Heisenberg chain of five spins with a mode that stretches two bonds

With Pauli matrices X, Y, Z, and no cut-off on the quanta, whose energy is the unit,
H = h + a†a + gV(a + a†), g = 0.4,
h = X₁X₂ + Y₁Y₂ + Z₁Z₂ + X₂X₃ + Y₂Y₃ + Z₂Z₃ + X₃X₄ + Y₃Y₄ + Z₃Z₄ + X₄X₅ + Y₄Y₅ + Z₄Z₅,
V = X₁X₂ + Y₁Y₂ + Z₁Z₂ + X₃X₄ + Y₃Y₄ + Z₃Z₄.
Enclose the lowest energy E.

Bounds are rounded outwards (lower ones down, upper ones up). Gaps come from the printed numbers.

h has the lowest level −7.712. With |A|² = A†A, dropping |a + gV|² leaves h − 0.16V² ≥ −12.452, where
V² = 6 − 2(X₁X₂ + Y₁Y₂ + Z₁Z₂ + X₃X₄ + Y₃Y₄ + Z₃Z₄) + 2(X₁X₂X₃X₄ + X₁X₂Y₃Y₄ + X₁X₂Z₃Z₄ + Y₁Y₂X₃X₄ + Y₁Y₂Y₃Y₄ + Y₁Y₂Z₃Z₄ + Z₁Z₂X₃X₄ + Z₁Z₂Y₃Y₄ + Z₁Z₂Z₃Z₄).
The bound ignores the commutators
C = [h, V] = 2i(X₁Y₂Z₃ − X₁Z₂Y₃ − Y₁X₂Z₃ + Y₁Z₂X₃ + Z₁X₂Y₃ − Z₁Y₂X₃ − X₂Y₃Z₄ + X₂Z₃Y₄ + Y₂X₃Z₄ − Y₂Z₃X₄ − Z₂X₃Y₄ + Z₂Y₃X₄ + X₃Y₄Z₅ − X₃Z₄Y₅ − Y₃X₄Z₅ + Y₃Z₄X₅ + Z₃X₄Y₅ − Z₃Y₄X₅),
D = [V, C] = 8(X₁X₃ + Y₁Y₃ + Z₁Z₃ + X₂X₄ + Y₂Y₄ + Z₂Z₄ + X₃X₅ + Y₃Y₅ + Z₃Z₅ − X₄X₅ − Y₄Y₅ − Z₄Z₅) − 16(X₂X₃ + Y₂Y₃ + Z₂Z₃) − 8(X₁Y₂X₃Y₄ − X₁Y₂Y₃X₄ + X₁Z₂X₃Z₄ − X₁Z₂Z₃X₄ − Y₁X₂X₃Y₄ + Y₁X₂Y₃X₄ + Y₁Z₂Y₃Z₄ − Y₁Z₂Z₃Y₄ − Z₁X₂X₃Z₄ + Z₁X₂Z₃X₄ − Z₁Y₂Y₃Z₄ + Z₁Y₂Z₃Y₄),
C†C = 72 − 8(X₁X₂ + Y₁Y₂ + Z₁Z₂ + X₁X₃ + Y₁Y₃ + Z₁Z₃ + X₂X₄ + Y₂Y₄ + Z₂Z₄ + X₃X₅ + Y₃Y₅ + Z₃Z₅ + X₄X₅ + Y₄Y₅ + Z₄Z₅) − 16(X₁X₄ + Y₁Y₄ + Z₁Z₄ + X₂X₃ + Y₂Y₃ + Z₂Z₃ + X₂X₅ + Y₂Y₅ + Z₂Z₅ + X₃X₄ + Y₃Y₄ + Z₃Z₄) + 16(X₁X₂X₃X₄ + Y₁Y₂Y₃Y₄ + Z₁Z₂Z₃Z₄ + X₂X₃X₄X₅ + Y₂Y₃Y₄Y₅ + Z₂Z₃Z₄Z₅) + 8(X₁X₂Y₃Y₄ + X₁X₂Z₃Z₄ + X₁Y₂X₃Y₄ + X₁Z₂X₃Z₄ + Y₁X₂Y₃X₄ + Y₁Y₂X₃X₄ + Y₁Y₂Z₃Z₄ + Y₁Z₂Y₃Z₄ + Z₁X₂Z₃X₄ + Z₁Y₂Z₃Y₄ + Z₁Z₂X₃X₄ + Z₁Z₂Y₃Y₄ + X₁Y₂X₄Y₅ − X₁Y₂Y₄X₅ + X₁Z₂X₄Z₅ − X₁Z₂Z₄X₅ − Y₁X₂X₄Y₅ + Y₁X₂Y₄X₅ + Y₁Z₂Y₄Z₅ − Y₁Z₂Z₄Y₅ − Z₁X₂X₄Z₅ + Z₁X₂Z₄X₅ − Z₁Y₂Y₄Z₅ + Z₁Y₂Z₄Y₅ + X₂X₃Y₄Y₅ + X₂X₃Z₄Z₅ + X₂Y₃X₄Y₅ + X₂Z₃X₄Z₅ + Y₂X₃Y₄X₅ + Y₂Y₃X₄X₅ + Y₂Y₃Z₄Z₅ + Y₂Z₃Y₄Z₅ + Z₂X₃Z₄X₅ + Z₂Y₃Z₄Y₅ + Z₂Z₃X₄X₅ + Z₂Z₃Y₄Y₅).

Eigenstates have ⟨[H, Va]⟩ = ⟨(C − V)a − gV²⟩ = 0. Adding cg times this and its adjoint turns the square into |a + g(1 − c)V − gcC|², and leaves h − g²[(1 + c²)V² − c(1 − c)D + c²C†C]. Its lowest level, a lower bound on E for any c, is at least −12.336 at c = 0.02, −12.300 at 0.03, −12.273 at 0.05, −12.450 at 0.1 and −12.957 at 0.15 (near the best of eleven values tried, 8 ms in all). For c = 0.05 the operator is
h − 0.1604V² + 0.0076D − 0.0004C†C.

The adiabatic bound works with the coordinate q = (a + a†)/2 instead. The zero-point energy of an oscillator of frequency κ gives a†a ≥ (1 − κ²)q² − (1 − κ)/2, and what is left can be minimized at each q. The lowest level of h + 0.8qV is concave in q, so it lies above its chords, and its slope is at most 4.8 in size. At q = −2.8, −2.4, …, 2.8 it is at least −7.101, −6.674, −6.321, −6.079, −6.002, −6.171, −6.706, −7.712, −9.115, −10.742, −12.481, −14.28, −16.113, −17.968, −19.838. With κ = 0.05 the worst piece is −6.838 − 4.6375q + 0.9975q² − 0.475, at q ≈ 2.325, so E ≥ −12.704. A finer and wider grid gives −12.702 at κ = 0.05, and a coherent state at q = 2.3 gives E ≤ −12.212.

Ritz gives −9.075 with 1 quantum, −9.997 with 2, −11.120 with 4, −12.017 with 8 and −12.22422 with 16. From below, E ≥ x if every 32×32 pivot Fₙ = h + n − x − (n + 1)g²VFₙ₊₁⁻¹V is positive, where a completed square shows Fₙ ≥ n/2 for large n. With that and Ritz at 44 quanta, E is in [−12.2246913, −12.2246912] (50 ms). Relative to the shift from h's level (≈ 4.51) the gaps are 5.0% (square), 1.1% (commutator) and 11% (adiabatic).

uncertified means | h | V² | D | C†C
lowest level at c = 0 | −7.12 | 33.35 | 45.74 | 240.90
at c = 0.05 | −6.90 | 34.28 | 29.94 | 238.87
Ritz state, with ⟨a†a⟩ ≈ 5.4 | −6.82 | 34.64 | 28.44 | 239.52

As g varies, with the lower bounds on the left:
g | square | commutator (c) | adiabatic (κ) | E | coherent state
0.1 | −7.943 | −7.904 (0.1) | −8.175 (0.6) | [−7.887, −7.886] | −7.872
0.2 | −8.715 | −8.591 (0.1) | −8.948 (0.2) | [−8.538, −8.537] | −8.506
0.3 | −10.186 | −10.023 (0.05) | −10.404 (0.1) | [−9.948, −9.947] | −9.924
0.4 | −12.452 | −12.273 (0.05) | −12.702 (0.05) | [−12.225, −12.224] | −12.212
0.6 | −19.354 | −19.223 (0.03) | −19.690 (0) | [−19.194, −19.193] | −19.184
0.8 | −29.287 | −29.201 (0.02) | −29.677 (0) | [−29.178, −29.177] | −29.174